Moment hierarchy for the spin-1/2 XY model on the bilayer breathing kagome lattice, J = (1, 0.8, 0.4)

Spins 1/2 with Pauli matrices X, Y, Z sit on the infinite bilayer breathing kagome lattice. Its 2D cell has six sites (A1 to A6), and A2(1,−1) is A2 shifted by (1,−1) cells. Each cell's 15 bonds form three symmetry classes:
class 1, J₁ = 1: A1–A2, A1–A3, A2–A3, A4–A5, A4–A6, A5–A6 (in a layer, making triangles)
class 2, J₂ = 0.8: A1–A2(1,−1), A1–A3(0,−1), A2–A3(−1,0), A4–A5(0,−1), A4–A6(1,−1), A5–A6(1,0) (in a layer, making triangles)
class 3, J₃ = 0.4: A1–A4, A2–A6, A3–A5 (rungs, making dimers)
H = Σ J (XᵢXⱼ + YᵢYⱼ) counts each bond once. Bound the ground-state energy per site, e.

Bounds and proved ranges are rounded outwards (lower ends down, upper ends up). Gaps and percentages come from the printed numbers.

Let t₁, t₂, t₃ be the means of ⟨XX + YY⟩ over each class. Then e = t₁ + 0.8 t₂ + 0.2 t₃. Averaged over spin rotations about z, a bond has ⟨XX⟩ = ⟨YY⟩ = t/2. One bond splits into blocks with ZZ = −1 and 1, with levels −2, 2, 0 in class 1; −1.6, 1.6, 0 in class 2; −0.8, 0.8, 0 in class 3. Term by term, e ≥ −2 − 1.6 − (1/2) × 0.8 = −4.0000.

Any state bounds e from above. These repeat a unit along the given cell vectors, perhaps with commuting or disjoint gates on top, so that interval arithmetic can evaluate them on the infinite lattice.
optimized unit | repeated by | e ≤
six unentangled spins | (1,0) (0,1) | −1.1 + 10⁻⁶
six spins with 15 commuting gates exp(−iθSᶻSᶻ), one a bond, in local axes | (1,0) (0,1) | −1.1756
two 12-site clusters | (2,−2) (1,1) | −1.1595
two 12-site clusters joined by three 4-site and four 3-site gates | (2,−2) (1,1) | −1.1791

The matrix ⟨P†Q⟩ over any list of operators is positive semidefinite in every state. A ground state averaged over symmetries keeps its energy, so entries can be equated under translations and 12 point operations, and many vanish or coincide by spin symmetries and time reversal. Optimizing over the remaining entries, or moments, is a semidefinite program, whose dual certificate is verified in interval arithmetic. The list is centred on A1, with 1 included, and reach is the sum of an operator's sites' distances from the centre, in bonds. For example, with A1, A2, A3(0,−1), A4 as sites 0 to 3, the matrix's real part includes
P \ Q | X₀ | X₁ | X₂ | iZ₀Y₂ | iZ₀Y₃
X₀ | 1 | (1/2)t₁ | (1/2)t₂ | (1/2)t₂ | (1/2)t₃
X₁ | (1/2)t₁ | 1 | ⟨X₁X₂⟩ | 0 | 0
X₂ | (1/2)t₂ | ⟨X₁X₂⟩ | 1 | −⟨Z₀Z₂⟩ | 0
iZ₀Y₂ | (1/2)t₂ | 0 | −⟨Z₀Z₂⟩ | 1 | ⟨Y₂Y₃⟩
iZ₀Y₃ | (1/2)t₃ | 0 | 0 | ⟨Y₂Y₃⟩ | 1

rung | operators added (how many) | moments | e ≥ | relative gap to −1.1791 | uncertified t₁, t₂, t₃ | seconds
1 | X, Y, Z to reach 1 (18); H's own bond strings to reach 1 (10) | 14 | −1.6883 | 43% | −0.78, −0.78, −1.41 | <0.1
2 | X, Y, Z to reach 2 (54); H's own bond strings to reach 4 (58) | 194 | −1.4982 | 27% | −0.67, −0.67, −1.49 | <0.1
3 | other Pauli strings on bonds to reach 2 (49) | 277 | −1.3924 | 18% | −0.65, −0.64, −1.17 | 0.1
4 | products of spins two steps apart to reach 2 (180) | 1014 | −1.3640 | 16% | −0.63, −0.62, −1.17 | 0.8
5 | three-spin products to reach 2 (270) | 1014 | −1.3292 | 13% | −0.61, −0.60, −1.17 | 1
6 | H's own bond strings to reach 6 (150); other Pauli strings on bonds to reach 4 (203); products of spins two steps apart to reach 3 (288); three-spin products to reach 3 (702) | 4400 | −1.3012 | 10% | −0.60, −0.58, −1.18 | 39
Three-spin products live on connected triples.

Starting from rung 5's −1.3292, each group of operators is either dropped or extended by one shell, and the extensions' gains were used to choose rung 6:
operators | e ≥ if dropped | next reach (how many) | moments | e ≥ if extended
X, Y, Z | −1.3292 | 3 (120) | 1987 | −1.3280
H's own bond strings | −1.3355 | 5 (122) | 1685 | −1.3279
other Pauli strings on bonds | −1.3319 | 3 (161) | 1748 | −1.3206
products of spins two steps apart | −1.3348 | 3 (288) | 1896 | −1.3246
three-spin products | −1.3640 | 3 (702) | 1734 | −1.3074
Dropping three-spin products costs most, 0.0348 or 23% of that rung's gap. Of the extensions that were run, that of three-spin products gains most, 0.0218 or 15% of that rung's gap. Adding other Pauli strings on bonds gained 0.1058 at first, but only 0.0027 of that is lost by dropping them now.

Rung 6 raises the −4.0000 found by hand to −1.3012, with a separate certificate that isn't printed. So −1.3012 ≤ e ≤ −1.1791, which is 0.0791 to 0.2012 below the unentangled state's −1.1. Minimizing and maximizing a mean under rung 5 and e ≤ −1.1791 bounds it too.
symmetry-averaged mean | rung 6, uncertified | best trial state | proved range
t₁ | −0.600 | −0.569 | −0.667 to −0.390
t₂ | −0.581 | −0.543 | −0.667 to −0.324
t₃ | −1.180 | −0.878 | −1.720 to −0.048
XX on A1–A5 (2 steps) | 0.208 | not run | −0.092 to 0.334
XX on A1–A5(0,−1) (2 steps) | 0.214 | not run | −0.090 to 0.340
XX on A1–A1(1,0) (3 steps) | −0.102 | not run | −0.895 to 0.861
XX on A1–A5(−1,0) (3 steps) | −0.100 | not run | not run
XX on A1–A4(1,0) (4 steps) | 0.132 | not run | not run

At other values of J₂, rung 5 and a state with commuting gates, its repeating unit and angles chosen afresh for each row, give these bounds, beside the rung's uncertified means:
J₂ | e ≥ | e ≤ | relative gap | t₁ | t₂ | t₃ | XX on A1–A5
0.2 | −0.9950 | −0.8856 | 12% | −0.62 | −0.47 | −1.38 | 0.21
0.4 | −1.0982 | −0.9762 | 12% | −0.62 | −0.55 | −1.30 | 0.21
0.6 | −1.2112 | −1.0734 | 13% | −0.62 | −0.58 | −1.23 | 0.21
1 | −1.4506 | −1.2818 | 13% | −0.61 | −0.61 | −1.12 | 0.21
1.2 | −1.5742 | −1.3913 | 13% | −0.61 | −0.62 | −1.08 | 0.21
1.6 | −1.8259 | −1.6182 | 13% | −0.61 | −0.64 | −1.01 | 0.21